Diffusion coefficient of an exclusion process whose hops depend on four neighbours

Each site of an infinite chain is empty (0) or holds a particle (1). Strings of adjacent sites change at these rates:
001000 ⇌ 000100: 1 both ways
001011 ⇌ 000111: 1 both ways
011001 ⇌ 010101: 1 both ways
011010 ⇌ 010110: 1 both ways
011011 ⇌ 010111: 3 both ways
101001 ⇌ 100101: 1 both ways
101010 ⇌ 100110: 1 both ways
101011 ⇌ 100111: 3 both ways
111000 ⇌ 110100: 1 both ways
111001 ⇌ 110101: 3 both ways
111010 ⇌ 110110: 3 both ways
In equilibrium the sites are independent, and 0, 1 have probabilities 2/3, 1/3. Particles are conserved, so there is no gap: if nothing else is conserved, hydrodynamics predicts that a wave of small wave number k relaxes at the rate Dk². Bound the Green–Kubo coefficient D.

Bounds are rounded outwards (lower ones down, upper ones up). Percentages come from the printed bounds, and the one after “at least” is rounded down.

The density is 1/3, and the particle number's variance per site is χ = 2/9. By the Varadhan–Spohn formula, Dχ is the infimum of ΣPc(d + δG)². The sum is over the forward moves, of probability P, rate c and particle displacement d, and δG is the change in any weighted count G of local patterns. G = 0 gives Dχ ≤ (32/729) + (8/729) + (8/729) + (8/729) + (4/729)(3) + (8/729) + (8/729) + (4/729)(3) + (8/729) + (4/729)(3) + (4/729)(3) = 128/729, so D ≤ 64/81.

Upper bounds. Let N count a pattern, with * for any site. Scaling one count optimally removes b²/A, where b = ΣPc·d·δG and A = ΣPc·δG². For G = N(1**11) − N(11**1), the flux Pc, in units of 1/59049, splits by (d, δG) as (1, −2): 64, (1, −1): 1632, (1, 0): 5936, (1, 1): 2704, (1, 2): 32. The distinct gains from a pattern of up to 5 sites that contains no 0, alone or less its mirror image:
G | b | A | D ≤
N(1**11) | 56/6561 | 200/2187 | 0.7866
N(1*111) | −8/2187 | 80/2187 | 0.7885
N(1**11) − N(11**1) | 112/6561 | 0.07993 | 0.7738
N(1*111) − N(111*1) | −16/2187 | 0.04986 | 0.7853
Together, N(1**11) − N(11**1), N(1*111) − N(111*1) and N(1*11) − N(11*1) have A = [[4720,1728,−1008], [1728,2944,2304], [−1008,2304,6480]]/59049 and b = (112/6561, −16/2187, 0). The weights −A⁻¹b = (−0.570, 0.763, −0.360) remove b·A⁻¹b, and give D ≤ 0.7213.

Lower bounds. Take other reversible rates a, of either sign, on the same moves, such that forward minus backward rates in a window equal h(window less its last site) − h(window less its first). Then ΣPa·δG = 0 for every G, and Cauchy–Schwarz gives Dχ ≥ (ΣPad)²/Σ(Pa²/c).

Optimizing over all patterns, or all such rates, within a window:
sites | independent choices of a | D ≥ | D ≤ | seconds
2 | – | – | 0.7902 | <0.01
3 | – | – | 0.7902 | <0.01
4 | – | – | 0.7902 | <0.01
5 | – | – | 0.7213 | <0.01
6 | 1 | none | 0.5887 | 0.09
7 | – | – | 0.5557 | 0.09
8 | 2 | none | 0.5279 | 0.5
10 | 11 | 0.1265 | – | 1

So 0.1265 ≤ D ≤ 0.5279, a width of 76% of the upper bound. The uncorrelated estimate G = 0 is too high by at least 49%. With the same rates at other densities (a on 8 sites, G on 7):
density | bound from G = 0 | D ≥ | D ≤
1/19 | 0.8221 | 0.7829 | 0.8014
1/7 | 0.6598 | 0.4105 | 0.5559
3/5 | 1.408 | 0.4812 | 1.096
9/11 | 1.329 | 0.7364 | 1.104